Building Bazley's bound for ¹Σ⁺, ³Σ⁺ and ³Π in LiHeH⁴⁺ (line with spacings R and 3R/2, R = 1.25 bohr)

Two electrons move in the continuum around fixed nuclei: He, Li and H lie on a line in that order, with spacings R and 3R/2, where R = 1.25. In atomic units Ĥ = h₁ + h₂ + 1/r₁₂, with h = −∇²/2 − 2/r_He − 3/r_Li − 1/r_H. Energies omit the nuclear repulsion, 6/1.25 + 3/1.875 + 2/3.125 = 7.04. The point group is C∞v, of whose rotations about the z axis only multiples of 45° are used to sort the states. In each of the sectors ¹Σ⁺ (totally symmetric), ³Σ⁺ and ³Π (transforming like x), the levels are E₀ ≤ E₁ ≤ …, with each multiplet counted once. Which configurations carry the lower bound on E₀?

Bounds are rounded outwards (lower ones down, upper ones up). Gaps and percentages come from the printed numbers.

The states of h below −0.88 are counted by the eigenvalues above 1 of its Birman–Schwinger kernel. Expanding that in 1950 Sturmians, with a bound on the rest, shows that eigenvalue number 31 is at most 0.965, so there are only 30: 10×σ + 6×π + 3×δ + φ. Gaussian orbitals |i⟩ approximate those, and 4×σ + 2×π more, marked °, allow for correlation. Bounds on their residuals prove h ≥ Σ eᵢ|i⟩⟨i| − 0.88(1 − P), where P projects on all 38. These are the main ones used below, with their radius about the centre of charge, their mean inverse distance from each kind of centre (which shows where they sit) and their e:

orbital | √⟨r²⟩ | ⟨1/r_He⟩ | ⟨1/r_Li⟩ | ⟨1/r_H⟩ | e
1σ | 0.601 | 0.90 | 2.92 | 0.51 | −6.690
2σ | 1.27 | 2.10 | 1.05 | 0.36 | −4.391
1π | 1.41 | 0.72 | 0.91 | 0.43 | −2.839
3σ | 1.79 | 0.45 | 0.84 | 1.04 | −2.821
4σ | 2.0 | 0.67 | 0.67 | 0.56 | −2.152
5σ | 2.4 | 0.73 | 0.62 | 0.37 | −1.867
2π | 2.1 | 0.59 | 0.57 | 0.46 | −1.856
6σ | 2.8 | 0.48 | 0.58 | 0.64 | −1.553
3π | 2.9 | 0.41 | 0.50 | 0.35 | −1.502
10σ | 5.0 | 0.26 | 0.32 | 0.33 | −0.914
6π | 5.0 | 0.26 | 0.30 | 0.23 | −0.911
13σ° | 2.2 | 0.95 | 1.24 | 0.64 | −0.193
8π° | 2.3 | 0.63 | 1.43 | 0.43 | −0.055
14σ° | 2.2 | 0.76 | 2.54 | 0.59 | 0.099

Without repulsion a configuration has its bare energy, the sum of its e. A state with an electron outside P is only known to lie above −6.690 − 0.88 = −7.570, a ceiling on every bound from these orbitals. Bazley's projection restores part of the repulsion: by Cauchy–Schwarz, 1/r₁₂ is at least the operator that is (Q r₁₂ Q)⁻¹ on a set Q of configurations and 0 elsewhere, so that replacement lowers every level. A bound is set either by an eigenvalue of the matrix inside Q or by something left outside. Q starts from the lowest configuration. Each later step adds the lowest one outside if that holds the bound down, and otherwise the one that gains most at that step. The first few give a certificate: with their bare energies D on a diagonal and a rounded matrix M ≥ Q r₁₂ Q, completing squares in D + M⁻¹ − x leaves as many negative ones as there are eigenvalues below x. That is done with the exact M⁻¹ and shown rounded, without terms under 0.0005, and rounding M and x can leave it a little below the table's row for the same configurations. The conclusions use each table's last row, and not these short certificates.

¹Σ⁺ has 14·15/2 (σ⊗σ) + 8·9/2 (π⊗π) + 3·4/2 (δ⊗δ) + 1·2/2 (φ⊗φ) = 148 configurations. From above, 256 correlated Gaussians give −11.7382, which leaves 1.6418 to recover from bare (1σ)².

added to Q | its bare energy | bound set by | E₀ ≥ | recovered
(1σ)² | −6.690 − 6.690 = −13.380 | Q's matrix | −12.061 | 80.3%
1σ 3σ | −6.690 − 2.821 = −9.511 | Q's matrix | −12.035 | 81.9%
1σ 2σ | −6.690 − 4.391 = −11.081 | Q's matrix | −12.011 | 83.4%
1σ 14σ° | −6.690 + 0.099 = −6.591 | Q's matrix | −11.994 | 84.4%
1σ 6σ | −6.690 − 1.553 = −8.243 | Q's matrix | −11.978 | 85.4%
1σ 10σ | −6.690 − 0.914 = −7.604 | Q's matrix | −11.963 | 86.3%
1σ 4σ | −6.690 − 2.152 = −8.842 | Q's matrix | −11.952 | 87.0%
all 148 |  | Q's matrix | −11.855 | 92.9%

For the first three, with x = −12.013:

rows of M | rows of M⁻¹, to four decimals | diagonal of D + M⁻¹ − x
0.759  −0.178  −0.177 | 1.3958  0.1382  0.1966 | 0.0288
−0.178  1.732  0.046 | 0.1382  0.5916  −0.0022 | 3.0936
−0.177  0.046  1.224 | 0.1966  −0.0022  0.8455 | 1.7775

The quadratic form is about 3.094(v₂ + 0.045v₁ − 0.001v₃)² + 1.778(v₃ + 0.111v₁)² + 0.0008v₁². Outside Q nothing is below 1σ 4σ at −8.842, so E₀ ≥ −12.013, against the table's −12.011.

³Σ⁺ has 14·13/2 (σ⊗σ) + 8·7/2 (π⊗π) + 3·2/2 (δ⊗δ) = 122 configurations. From above, 256 correlated Gaussians give −10.2961, which leaves 0.7849 to recover from bare 1σ 2σ.

added to Q | its bare energy | bound set by | E₀ ≥ | recovered
1σ 2σ | −6.690 − 4.391 = −11.081 | Q's matrix | −10.374 | 90.1%
1σ 5σ | −6.690 − 1.867 = −8.557 | Q's matrix | −10.363 | 91.5%
2σ 3σ | −4.391 − 2.821 = −7.212 | Q's matrix | −10.356 | 92.4%
2σ 5σ | −4.391 − 1.867 = −6.258 | Q's matrix | −10.352 | 92.9%
2σ 13σ° | −4.391 − 0.193 = −4.584 | Q's matrix | −10.347 | 93.5%
2σ 6σ | −4.391 − 1.553 = −5.944 | Q's matrix | −10.343 | 94.0%
1σ 13σ° | −6.690 − 0.193 = −6.883 | Q's matrix | −10.340 | 94.4%
all 122 |  | Q's matrix | −10.310 | 98.2%

For the first three, with x = −10.357:

rows of M | rows of M⁻¹, to four decimals | diagonal of D + M⁻¹ − x
1.415  −0.258  −0.203 | 0.7291  0.0785  0.0560 | 0.0051
−0.258  2.345  0.070 | 0.0785  0.4353  −0.0057 | 2.2353
−0.203  0.070  2.543 | 0.0560  −0.0057  0.3979 | 3.5429

The quadratic form is about 3.543(v₃ + 0.016v₁ − 0.002v₂)² + 2.235(v₂ + 0.035v₁)² + 0.0014v₁². Outside Q nothing is below 1σ 3σ at −9.511, so E₀ ≥ −10.357, against the table's −10.356.

³Π has 14·8 (σ⊗π) + 8·3 (π⊗δ) + 3·1 (δ⊗φ) = 139 configurations. From above, 256 correlated Gaussians give −8.7738, which leaves 0.7552 to recover from bare 1σ 1π.

added to Q | its bare energy | bound set by | E₀ ≥ | recovered
1σ 1π | −6.690 − 2.839 = −9.529 | Q's matrix | −8.855 | 89.2%
1σ 3π | −6.690 − 1.502 = −8.192 | Q's matrix | −8.838 | 91.5%
1σ 8π° | −6.690 − 0.055 = −6.745 | Q's matrix | −8.831 | 92.4%
1σ 6π | −6.690 − 0.911 = −7.601 | Q's matrix | −8.823 | 93.5%
1π 3σ | −2.839 − 2.821 = −5.660 | Q's matrix | −8.819 | 94.0%
1π 4σ | −2.839 − 2.152 = −4.991 | Q's matrix | −8.816 | 94.4%
2σ 2π | −4.391 − 1.856 = −6.247 | Q's matrix | −8.814 | 94.7%
all 139 |  | Q's matrix | −8.790 | 97.9%

For the first three, with x = −8.832:

rows of M | rows of M⁻¹, to four decimals | diagonal of D + M⁻¹ − x
1.483  −0.395  −0.139 | 0.7114  0.1111  0.0798 | 0.0144
−0.395  2.811  −0.393 | 0.1111  0.3844  0.0932 | 1.0244
−0.139  −0.393  1.786 | 0.0798  0.0932  0.5866 | 2.6736

The quadratic form is about 2.674(v₃ + 0.030v₁ + 0.035v₂)² + 1.021(v₂ + 0.106v₁)² + 0.0005v₁². Outside Q nothing is below 1σ 2π at −8.546, so E₀ ≥ −8.832, against the table's −8.831.

Taking out of the full Q every configuration with an orbital of one symmetry lowers the bounds by:

orbitals | ¹Σ⁺ | ³Σ⁺ | ³Π
σ | 1.525 (to bare (1σ)²) | 0.771 (to bare 1σ 2σ) | 0.739 (to bare 1σ 1π)
π | 0.036 | 0.005 | 0.739 (to bare 1σ 1π)
δ | under 0.001 | under 0.001 | 0.004
φ | under 0.001 | unused | under 0.001

The full bounds took 29 s. In the vector that attains each (uncertified), the slack comes from the projected repulsion and from replacing h by e. Those two parts reach from the unrounded bound up to that vector's own true energy, and so need not add up to the gap to the Gaussians' upper bound. That gap is also given relative to the ionization energy (the ion's ground energy, from a separate trial function, less this level's upper bound: −6.688 + 11.738 = 5.050 for ¹Σ⁺, −6.688 + 10.296 = 3.608 for ³Σ⁺, −6.688 + 8.773 = 2.085 for ³Π).

sector | leading weights | true − projected repulsion | ⟨h₁ + h₂⟩ − bare | gap
¹Σ⁺ | (1σ)² 0.968, 1σ 2σ 0.019, 1σ 3σ 0.0052 | 1.5479 − 1.4226 = 0.1253 | 0.0087 | 0.1168 (2.3%)
³Σ⁺ | 1σ 2σ 0.995, 1σ 5σ 0.0025, 2σ 3σ 0.00058 | 0.7633 − 0.7547 = 0.0086 | 0.0063 | 0.0139 (0.39%)
³Π | 1σ 1π 0.976, 1σ 3π 0.018, 1σ 8π° 0.0015 | 0.7155 − 0.7012 = 0.0143 | 0.0054 | 0.0162 (0.78%)